Temple and Schur bounds for Fe₄ as a cubane

All 4 sites are Fe³⁺ (s = 5/2). H = Σ J Sᵢ·Sⱼ over 6 bonds (model values, cm⁻¹):
J = 45 on 2–4
J = 40 on 1–4, 2–3
J = 36 on 1–3
J = 30 on 3–4
J = 20 on 1–2
Bound E(S), the lowest energy of total spin S, and find the ground state's spin.

Bounds are rounded outwards (lower ones down, upper ones up), and the squared elements w and the terms of Schur's sum are rounded up. Errors and differences come from the printed numbers.

With S(…) summing spins, H is H₀ = 20 S₁·S₂ + 30 S₃·S₄ + 40 S(1,2)·S(3,4) plus V = −4 S₁·S₃ + 5 S₂·S₄. If S(1,2) and S(3,4) have spins a and b, H₀ has Kambe's levels ε = −10 a(a+1) − 5 b(b+1) + 20 S(S+1) − 437.5. Piece by piece,
  −4 S₁·S₃ ≥ −4×(5/2)×(5/2) = −25
  5 S₂·S₄ ≥ −5×(5/2)×(5/2 + 1) = −43.75
So V ≥ −25 − 43.75 = −68.75.

By Weyl, a sector's nth level is at least its nth ε − 68.75; ρ is this bound for n = 2. Its first Kambe state has ⟨H⟩ = η ≥ E, where each bond of V adds J × projection factors × the dot product of the groups it joins. V's squared elements w to other states follow from 6j symbols, and only nonzero ones are listed. Temple gives E ≥ η − Σw/(ρ − η) if η < ρ. The Schur complement gives E ≥ L if L < ρ and Σ w/(ε − 68.75 − L) ≤ η − L.

S = 0, 6 multiplets: (a, b) = (5, 5) at ε = −887.5, (4, 4) at −737.5, (3, 3) at −617.5, (2, 2) at −527.5, …
  η = −887.5 − 4×(1/2)×(1/2)×(−30) + 5×(1/2)×(1/2)×(−30) = −895, and ρ = −806.25.
  To (4, 4) at −737.5: w = (−4 + 5)²×275/144 < 1.909723
  Temple: E ≥ −895 − 1.909723/88.75 ≥ −895.0216.
  Schur: L = −895.0216 works, as 1.909723/88.7716 ≤ 0.02151277 ≤ 0.0216.

S = 1, 15 multiplets: (a, b) = (5, 5) at ε = −847.5, (5, 4) at −797.5, (4, 5) at −747.5, (4, 4) at −697.5, …
  η = −847.5 − 4×(1/2)×(1/2)×(−29) + 5×(1/2)×(1/2)×(−29) = −854.75, and ρ = −866.25.
  To (5, 4) at −797.5: w = (−4 − 5)²×3/8 = 30.375
  To (4, 5) at −747.5: w = (−4 − 5)²×3/8 = 30.375
  To (4, 4) at −697.5: w = (−4 + 5)²×11/6 < 1.834
  Temple fails, as η ≥ ρ.
  Schur: L = −868.5508 works, as 30.375/2.3008 + 30.375/52.3008 + 1.834/102.3008 ≤ 13.20193 + 0.58078 + 0.01793 = 13.80064 ≤ 13.8008.

Diagonalization certifies −895.0125237 ≤ E(0) ≤ −895.0125236. Errors from that upper end, relative to η − E ≈ −895 + 895.0125236 = 0.0125236, with Schur and Ritz keeping the lowest Kambe states exactly:
  Weyl: ≥ −956.25 (488977%)
  Temple: ≥ −895.0216 (72%)
  1 state: ≥ −895.0216 (72%), ≤ −895 (100%)
  2 states: ≥ −895.0125243 (<0.01%), ≤ −895.0125217 (0.015%)
With the true second level, about −742.5395, in place of ρ, Temple's formula would give −895 − 1.909723/152.4605 ≈ −895.0125260, an error of 0.019%.

For other spins Weyl gives E(2) ≥ −836.25 from (5, 5), E(3) ≥ −716.25 from (5, 5), E(4) ≥ −556.25 from (5, 5), and no less for the rest. So S = 0 is lowest, by between −868.5508 + 895.0125236 = 26.4617236 and −854.75 + 895.0125237 = 40.2625237 cm⁻¹.